Building a superpotential for the Cornell potential for charmonium, one function at a time

In the continuum in three dimensions, H = −0.625∇² + V(r), in GeV and GeV⁻¹, for two quarks of mass 1.6, with V(r) = −0.25/r + 0.2r. Bound the lowest level E with ℓ = 0 and with ℓ = 1 by factorizing H. Errors are relative to the kinetic energy.

Bounds are rounded outwards (lower ones down, upper ones up). Errors come from the printed numbers, unless stated otherwise.

For ℓ = 0 and any φ(r), let A = d/dr − 1/r + φ. On reduced radial functions H = 0.625A†A + L, where L = V + 0.625(φ′ + 2φ/r − φ²), so E ≥ inf L (Barta), as A†A ≥ 0. If the solution of Au = 0 has a finite norm and energy, it gives the upper bound ⟨L⟩. Maximizing inf L is a convex problem. Of 32 candidate terms, each step adds the one that does best and can be rounded and proved in interval arithmetic, with near ties going to the shorter formula. A few of the others, picked by rank, are compared with it, using unrounded and uncertified optima. The tables give each step's bounds, L at a few radii, and the time to round and prove the lower bound. Errors are measured from the middle of the node count's interval.

1. Alone, √(0.5 + r) leaves an error of 12%. Using a constant instead would make it 3.6 times as large, and using 1/(5 + r) instead would make it 5.2 times as large. With φ = 0.42√(0.5 + r), L = −0.25/r − 0.055125 + 0.08975r + 0.525√(0.5 + r)/r + 0.13125/√(0.5 + r) ≥ 0.496, tightest at r ≈ 1.8. Here u = r exp(−0.28(0.5 + r)^(3/2)).
2. Adding r/√(25 + r²) removes 92% of the error. That gain would be 85% as large with r e^(−r), 65% with √(5 + r) and under 1% with 1/r. With φ = 0.283√(0.5 + r) + 0.56r/√(25 + r²), L = −0.25/r − 0.0250278125 + 0.149944375r + 0.35375√(0.5 + r)/r + 0.0884375/√(0.5 + r) − 0.1981r√(0.5 + r)/√(25 + r²) + 1.05/√(25 + r²) − 0.196r²/(25 + r²) − 0.35r²/(25 + r²)^(3/2) ≥ 0.5281, tightest at r ≈ 2.0. Here u = r exp(−283(0.5 + r)^(3/2)/1500 − 0.56√(25 + r²)).
3. Adding r e^(−0.04r²) removes 72% of the error. That gain would be 83% as large with r/(25 + r²), 36% with √r and 31% with a constant. With φ = 0.284√(0.5 + r) + 0.69r/√(25 + r²) − 0.02665r e^(−0.04r²), φ′ = 0.142/√(0.5 + r) + 17.25/(25 + r²)^(3/2) + 0.001066(2r² − 25)e^(−0.04r²) and L ≥ 0.53011, tightest at r ≈ 1.1 and 3.2.
4. Adding r e^(−2r) removes 66% of the error. That gain would be 99.8% as large with r/(0.25 + r²). With φ = 0.296√(0.5 + r) + 0.688r/√(25 + r²) − 0.0364r e^(−0.04r²) − 0.037r e^(−2r), φ′ = 0.148/√(0.5 + r) + 17.2/(25 + r²)^(3/2) + 0.001456(2r² − 25)e^(−0.04r²) + 0.037(2r − 1)e^(−2r) and L ≥ 0.53063, tightest at r ≈ 0.88 and 2.3.
5. Adding e^(−r) removes 84% of the error. That gain would be 99.9% as large with 1/(2 + r). With φ = 0.2972√(0.5 + r) + 0.6837r/√(25 + r²) − 0.036354r e^(−0.04r²) − 0.0208r e^(−2r) − 0.01014e^(−r), φ′ = 0.1486/√(0.5 + r) + 17.0925/(25 + r²)^(3/2) + 0.00145416(2r² − 25)e^(−0.04r²) + 0.0208(2r − 1)e^(−2r) + 0.01014e^(−r) and L ≥ 0.530851, tightest at r ≈ 0.71, 1.9 and 3.8.

A validated node count gives 0.530893866 < E < 0.530893867, with a kinetic energy near 0.286.
step | lower | error | upper | error | L(0.3) | L(1.1) | L(1.9) | L(3) | L(5) | time
1 | 0.496 | 12% | 0.5325 | 0.56% | 0.850 | 0.524 | 0.497 | 0.528 | 0.646 | 8 ms
2 | 0.5281 | 0.98% | 0.53100 | 0.037% | 0.5382 | 0.5284 | 0.5281 | 0.5310 | 0.5756 | 30 ms
3 | 0.53011 | 0.27% | 0.5308965 | 0.00092% | 0.5410 | 0.53012 | 0.53078 | 0.53017 | 0.53766 | 50 ms
4 | 0.53063 | 0.092% | 0.53089444 | 0.00020% | 0.53995 | 0.53070 | 0.53066 | 0.53065 | 0.53144 | 80 ms
5 | 0.530851 | 0.015% | 0.53089403 | 0.000057% | 0.531487 | 0.530872 | 0.530852 | 0.530869 | 0.531670 | 0.2 s

Refitting without one term multiplies the final unrounded error by 390 (√(0.5 + r)), 320 (r/√(25 + r²)), 45 (r e^(−0.04r²)), 15 (r e^(−2r)) and 6.0 (e^(−r)). At step 4 the dual optimum (uncertified), the lowest-energy distribution that these terms can't rule out, puts probabilities 0.333, 0.532 and 0.135 at r ≈ 0.880, 2.27 and 3.94. Its ⟨r⟩ ≈ 2.03 and ⟨V⟩ ≈ 0.245 compare with the true 2.04 and 0.245.

For ℓ = 1, L = V + 0.625(φ′ + 4φ/r − φ²).

1. Alone, √(1 + r) leaves an error of 13%. Using a constant instead would make it 2.3 times as large, and using 1/(10 + r) instead would make it 3.1 times as large. With φ = 0.37√(1 + r), L = −0.25/r − 0.0855625 + 0.1144375r + 0.925√(1 + r)/r + 0.115625/√(1 + r) ≥ 0.848, tightest at r ≈ 2.9. Here u = r² exp(−37(1 + r)^(3/2)/150).
2. Adding e^(−0.1r) removes 98% of the error. That gain would be 97% as large with 1/(10 + r). With φ = 0.518√(1 + r) − 0.414e^(−0.1r), L = −0.25/r − 0.1677025 + 0.0322975r + 1.295√(1 + r)/r + 0.268065√(1 + r)e^(−0.1r) − 1.035e^(−0.1r)/r + 0.025875e^(−0.1r) + 0.161875/√(1 + r) − 0.1071225e^(−0.2r) ≥ 0.89196, tightest at r ≈ 2.6. Here u = r² exp(−259(1 + r)^(3/2)/750 − 4.14e^(−0.1r)).
3. Adding r/(1 + r²) removes 90% of the error. That gain would be 93% as large with r e^(−r). With φ = 0.5163√(1 + r) − 0.3946e^(−0.1r) − 0.03796r/(1 + r²), φ′ = 0.25815/√(1 + r) + 0.03946e^(−0.1r) + 0.03796(1 + r)(r − 1)/(1 + r²)² and L ≥ 0.892865, tightest at r ≈ 1.3 and 3.0.

A validated node count gives 0.892960256 < E < 0.892960257, with a kinetic energy near 0.359.
step | lower | error | upper | error | L(0.9) | L(2) | L(3) | L(4.3) | L(6) | time
1 | 0.848 | 13% | 0.8971 | 1.2% | 1.240 | 0.886 | 0.849 | 0.894 | 1.011 | 8 ms
2 | 0.89196 | 0.28% | 0.8929622 | 0.00054% | 0.9052 | 0.89268 | 0.89210 | 0.89306 | 0.89314 | 40 ms
3 | 0.892865 | 0.027% | 0.89296039 | 0.000037% | 0.89414 | 0.892982 | 0.892865 | 0.892939 | 0.892888 | 60 ms

At step 3 the dual optimum (uncertified), the lowest-energy distribution that these terms can't rule out, puts probabilities 0.119, 0.786 and 0.095 at r ≈ 1.27, 3.02 and 6.36. Its ⟨r⟩ ≈ 3.13 and ⟨V⟩ ≈ 0.534 compare with the true 3.13 and 0.534.

These factorizations alone put the excitation energy between 0.36197 and 0.36211.